The best order of 7 unequal line charges in a quartic well

7 classical particles move on the x axis: 2 of kind A (charge q = 2, trap energy 0.5x⁴), 3 of kind B (charge q = 4, trap energy x⁴) and 2 of kind C (charge q = 9, trap energy 2.25x⁴). A pair at distance r adds −qq′ ln r. Find the order in the ground state, and enclose its energy E₀.

Bounds, including the cost of other orders, are rounded outwards (lower ones down, upper ones up), and the closest rival's energy down and its slack up. Percentages come from the printed bounds.

In a fixed order each pair energy is convex in x′ − x, so it lies above its tangent at trial positions, a constant force qq′/r. The particles then decouple. With G the net force on one from the others, minimizing qx⁴/4 − Gx gives E ≥ E_trial − Σ [qx⁴/4 − Gx + ¾(G⁴/q)^(1/3)] for that whole order. Take CBAABBC at −2.23, −1.28, −0.68, −0.2, 0.48, 1.28, 2.23. For each later particle, a row gives the distance, the pair energy and the force on that particle.
C₁ | 0.95, 1.8466, 37.895 | 1.55, −7.8886, 11.613 | 2.03, −12.7446, 8.867 | 2.71, −35.8902, 13.284 | 3.51, −45.2022, 10.256 | 4.46, −121.1071, 18.161
B₂ | 0.6, 4.0866, 13.333 | 1.08, −0.6157, 7.407 | 1.76, −9.045, 9.091 | 2.56, −15.0401, 6.25 | 3.51, −45.2022, 10.256
A₃ | 0.48, 2.9359, 8.333 | 1.16, −1.1874, 6.897 | 1.96, −5.3836, 4.082 | 2.91, −19.2268, 6.186
A₄ | 0.68, 3.0853, 11.765 | 1.48, −3.1363, 5.405 | 2.43, −15.982, 7.407
B₅ | 0.8, 3.5703, 20 | 1.75, −20.1462, 20.571
B₆ | 0.95, 1.8466, 37.895
particle | G | qx³ | slack
C₁ | −100.076 | −99.806 | 0.000271
B₂ | −8.442 | −8.389 | 7.24×10⁻⁵
A₃ | −0.552 | −0.629 | 0.00110
A₄ | 0.03 | −0.016 | 0.0123
B₅ | 0.466 | 0.442 | 9.98×10⁻⁵
B₆ | 8.098 | 8.389 | 0.00216
C₇ | 100.476 | 99.806 | 0.00167
The rows' pair energies sum to −220.9861 − 65.8164 − 22.8619 − 16.033 − 16.5759 + 1.8466, and the trap adds 116.8133. The minimum for CBAABBC is therefore in [−223.632, −223.613].

trial for CBAABBC | lower | upper | gap/(Σ_pairs qq′)
equal spacing 0.7 from −2.2, matched to the equilibrium | −295 | −213 | 17%
equilibrium rounded to 0.1 | −225.8 | −223.2 | 0.55%
equilibrium rounded to 0.01 | −223.632 | −223.613 | 0.0041%
equilibrium rounded to 0.001 | −223.6172 | −223.6148 | 0.00051%
Here Σ_pairs qq′ = 469.

The closest rival, CBABABC, taken at −2.23, −1.28, −0.67, 0, 0.67, 1.28, 2.23, has the unbalanced forces −0.395, 0.06, 0.02, 0, −0.02, −0.06, 0.395, so it can't go below its energy less its slack, −223.5259 − 0.0015 = −223.5274. Certifying all 108 orders (up to reflection) at their equilibria, in interval arithmetic, took 0.2 s. The table has the lowest 14 and the highest two.
rank | order | spacings | E, at least
1 | CBAABBC | 0.95, 0.60, 0.48, 0.68, 0.80, 0.95 | −223.61490
2 | CBABABC | 0.95, 0.61, 0.67, 0.67, 0.61, 0.95 | −223.5267
3 | CABABBC | 0.78, 0.58, 0.66, 0.69, 0.80, 0.96 | −223.362
4 | CABBABC | 0.78, 0.58, 0.86, 0.68, 0.61, 0.95 | −223.228
5 | CAABBBC | 0.78, 0.41, 0.62, 0.89, 0.81, 0.96 | −222.995
6 | CABBBAC | 0.78, 0.58, 0.87, 0.87, 0.58, 0.78 | −222.923
7 | ACBABBC | 0.74, 1.04, 0.67, 0.70, 0.81, 0.96 | −222.58
8 | ACBBABC | 0.74, 1.04, 0.88, 0.68, 0.62, 0.96 | −222.43
9 | ACABBBC | 0.74, 0.85, 0.65, 0.91, 0.81, 0.96 | −222.32
10 | ACBBBAC | 0.74, 1.04, 0.89, 0.88, 0.58, 0.79 | −222.12
11 | BCAABBC | 0.88, 0.92, 0.50, 0.70, 0.81, 0.96 | −221.74
12 | BCBAABC | 0.88, 1.14, 0.70, 0.49, 0.61, 0.96 | −221.64
13 | BCABABC | 0.88, 0.93, 0.70, 0.68, 0.62, 0.96 | −221.62
14 | BCBABAC | 0.88, 1.14, 0.71, 0.67, 0.58, 0.79 | −221.37
107 | BAACCBB | 0.45, 0.35, 0.83, 1.87, 1.00, 0.60 | −208.96
108 | AABCCBB | 0.34, 0.45, 1.00, 1.88, 1.00, 0.60 | −208.83
The first equilibrium's energy is at most −223.61489. So −223.61490 ≤ E₀ ≤ −223.61489, and the ground state is CBAABBC. Any inequivalent order costs at least 0.088 more, about 0.019% of Σ_pairs qq′.